Order of two Bloch levels at X in an orthorhombic lattice with space group Pnc2

A particle in the infinite continuum has H = −∇² + V, with

V = 0.3 C₁ − 0.1 C₂ + 0.3 C₃ + 0.3 C₄
C₁ = cos x
C₂ = sin 2z
C₃ = sin x sin y
C₄ = cos x cos y sin z

The coordinates are the phases bᵢ·r of the cell's reciprocal basis, so ∇² = ∂x² + 1.5∂y² + 0.5∂z², with energies in units of ħ²b₁²/2m. Reciprocal vectors G = (h, j, l) have integer entries, and |G|² = h² + 1.5j² + 0.5l².

At Bloch vector k = (1/2, 0, 0), sector A is odd under (x, y, z) → (−x, y + π, z + π) and (−x, −y, z). Sector B is even under (−x, −y, z) and (−x, y + π, z + π). Bound their lowest levels, E_A and E_B, and Δ = E_B − E_A.

Bounds are rounded outwards (lower ones down, upper ones up). Percentages and bounds on Δ come from the printed numbers.

Term by term V ≥ −(0.3×1 + 0.1×1 + 0.3×1 + 0.3×1) = −1, and subdividing the cell proves V ≥ v = −0.649.

Sector A has symmetrized waves of kinetic energy 0.25, 1.75, 2.25, …, of which eleven are needed.

function | kinetic energy t | mean square
f₁ = sin(x/2) | 0.25 | 1/2
f₂ = cos(x/2) sin y | 1.75 | 1/4
f₃ = sin(3x/2) | 2.25 | 1/2
f₄ = sin(x/2) cos y sin z | 2.25 | 1/8
f₅ = sin(x/2) sin 2z | 2.25 | 1/4
f₆ = cos(3x/2) sin y | 3.75 | 1/4
f₇ = sin(3x/2) cos y sin z | 4.25 | 1/8
f₈ = sin(3x/2) sin 2z | 4.25 | 1/4
f₉ = sin(5x/2) | 6.25 | 1/2
f₁₀ = cos(5x/2) sin y | 7.75 | 1/4
f₁₁ = sin(5x/2) cos y sin z | 8.25 | 1/8

C₁f₁ = −(1/2) f₁ + (1/2) f₃
C₂f₁ = f₅
C₃f₁ = (1/2) f₂ − (1/2) f₆
C₄f₁ = −(1/2) f₄ + (1/2) f₇
Vf₁ = −0.15 f₁ + 0.15 f₂ + 0.15 f₃ − 0.15 f₄ − 0.1 f₅ − 0.15 f₆ + 0.15 f₇
C₁f₃ = (1/2) f₁ + (1/2) f₉
C₂f₃ = f₈
C₃f₃ = (1/2) f₂ − (1/2) f₁₀
C₄f₃ = (1/2) f₄ + (1/2) f₁₁
Vf₃ = 0.15 f₁ + 0.15 f₂ + 0.15 f₄ − 0.1 f₈ + 0.15 f₉ − 0.15 f₁₀ + 0.15 f₁₁

So f₁ has energy θ = 0.25 − 0.15 = 0.1, and squared couplings (after normalization) w₂ = 0.15²/2 = 0.01125, w₃ = 0.15² = 0.0225, w₄ = 0.15²/4 = 0.005625, w₅ = 0.1²/2 = 0.005, w₆ = 0.15²/2 = 0.01125 and w₇ = 0.15²/4 = 0.005625. Orthogonal to f₁ and f₃, H ≥ t + v ≥ 1.75 − 0.649 = 1.101. So E = 0.0674 is a lower bound if the Schur complement of H − E on f₁ and f₃ is nonnegative. Each other function lowers that by at most the product of its couplings over t + v − E, which leaves 1/2 × [[a, b], [b, c]], with
a = 0.0326 − 0.01125/1.0336 − 0.010625/1.5336 − 0.01125/3.0336 − 0.005625/3.5336 ≥ 0.00948
c = 2.1826 − 0.01125/1.0336 − 0.005625/1.5336 − 0.005/3.5336 − 0.0225/5.5336 − 0.01125/7.0336 − 0.005625/7.5336 ≥ 2.16022
|b| = |0.15 − 0.01125/1.0336 + 0.005625/1.5336| ≤ 0.14279
As a > 0 and ac ≥ b², E_A ≥ 0.0674. From above, f₁ + u f₃ has energy (0.1 + 0.3 u + 2.25 u²)/(1 + u²), and u = −0.069 gives E_A ≤ 0.0896.

Sector B starts at t = 0.25, 1.75, 2.25, …, of which eleven are needed.

function | t | mean square
g₁ = cos(x/2) | 0.25 | 1/2
g₂ = sin(x/2) sin y | 1.75 | 1/4
g₃ = cos(3x/2) | 2.25 | 1/2
g₄ = cos(x/2) cos y sin z | 2.25 | 1/8
g₅ = cos(x/2) sin 2z | 2.25 | 1/4
g₆ = sin(3x/2) sin y | 3.75 | 1/4
g₇ = cos(3x/2) cos y sin z | 4.25 | 1/8
g₈ = cos(3x/2) sin 2z | 4.25 | 1/4
g₉ = cos(5x/2) | 6.25 | 1/2
g₁₀ = sin(5x/2) sin y | 7.75 | 1/4
g₁₁ = cos(5x/2) cos y sin z | 8.25 | 1/8

C₁g₁ = (1/2) g₁ + (1/2) g₃
C₂g₁ = g₅
C₃g₁ = (1/2) g₂ + (1/2) g₆
C₄g₁ = (1/2) g₄ + (1/2) g₇
Vg₁ = 0.15 g₁ + 0.15 g₂ + 0.15 g₃ + 0.15 g₄ − 0.1 g₅ + 0.15 g₆ + 0.15 g₇
C₁g₃ = (1/2) g₁ + (1/2) g₉
C₂g₃ = g₈
C₃g₃ = −(1/2) g₂ + (1/2) g₁₀
C₄g₃ = (1/2) g₄ + (1/2) g₁₁
Vg₃ = 0.15 g₁ − 0.15 g₂ + 0.15 g₄ − 0.1 g₈ + 0.15 g₉ + 0.15 g₁₀ + 0.15 g₁₁

Here θ = 0.25 + 0.15 = 0.4, and w₂ = 0.15²/2 = 0.01125, w₃ = 0.15² = 0.0225, w₄ = 0.15²/4 = 0.005625, w₅ = 0.1²/2 = 0.005, w₆ = 0.15²/2 = 0.01125 and w₇ = 0.15²/4 = 0.005625. Keeping g₁ and g₃, with E = 0.3566 below 1.75 − 0.649:
a = 0.0434 − 0.01125/0.7444 − 0.010625/1.2444 − 0.01125/2.7444 − 0.005625/3.2444 ≥ 0.01391
c = 1.8934 − 0.01125/0.7444 − 0.005625/1.2444 − 0.005/3.2444 − 0.0225/5.2444 − 0.01125/6.7444 − 0.005625/7.2444 ≥ 1.86549
|b| = |0.15 + 0.01125/0.7444 − 0.005625/1.2444| ≤ 0.1606
As a > 0 and ac ≥ b², E_B ≥ 0.3566. From above, g₁ + u g₃ has energy (0.4 + 0.3 u + 2.25 u²)/(1 + u²), and u = −0.081 gives E_B ≤ 0.3880.

So far 0.267 ≤ Δ ≤ 0.3206, which already puts A lower. Now let P project on a sector's n functions of least kinetic energy, listed above or not. Ritz's upper bound ignores the rest. Schur's lower bound keeps the couplings to them, but lowers V to −0.649 among them. Aronszajn's lowers W = V + 0.649 ≥ 0 to WP(PWP)⁻¹PW, and also bounds the second level, which Temple's inequality needs.

sector | n | Ritz (upper) | Schur | Aronszajn | Temple | (upper − best lower)/splitting | time
A | 1 | 0.100 | 0.062 | 0.064 | 0.040 | 12% | 4 ms
A | 7 | 0.0787 | 0.0723 | 0.0725 | 0.0673 | 2.1% | 5 ms
A | 16 | 0.073488 | 0.073427 | 0.073428 | 0.073252 | 0.020% | 5 ms
A | 36 | 0.0734345 | 0.0734321 | 0.0734321 | 0.0734196 | 0.00081% | 8 ms
B | 1 | 0.400 | 0.352 | 0.355 | 0.315 | 15% | 5 ms
B | 7 | 0.3725 | 0.3677 | 0.3678 | 0.3609 | 1.6% | 5 ms
B | 16 | 0.368688 | 0.368599 | 0.368600 | 0.368214 | 0.030% | 5 ms
B | 36 | 0.3686088 | 0.3686071 | 0.3686071 | 0.3685938 | 0.00058% | 9 ms

Hence 0.2951726 ≤ Δ ≤ 0.2951767, and A is lower. Among all the levels at this k (uncertified), E_A is band 1 and E_B is band 2.

First-order perturbation theory gives Δ = 0.3. Second order gives 0.1 − 0.01125/1.5 − 0.033125/2 − 0.01125/3.5 − 0.005625/4 ≈ 0.07132 for A, which is provably too low, by about 0.72% of |Δ|. For B it gives 0.4 − 0.01125/1.5 − 0.033125/2 − 0.01125/3.5 − 0.005625/4 ≈ 0.37132, which is provably too high, by about 0.92% of |Δ|.

Against E_A ≈ 0.07343224 (from a more precise calculation), at n = 16 the Ritz value, 0.07348729, is 0.00005505 too high and the Schur bound, 0.07342718, is 0.00000506 too low. The omitted part of the state has mean kinetic energy 7.5 and mean potential −0.03 (uncertified), where the bound assumes −0.649. Giving every omitted function the least of their kinetic energies, 6.25, makes the Schur bound 0.07341154, which multiplies its error by 4.1. Using the floor −1 instead makes the Schur bound 0.07342388, which multiplies its error by 1.7.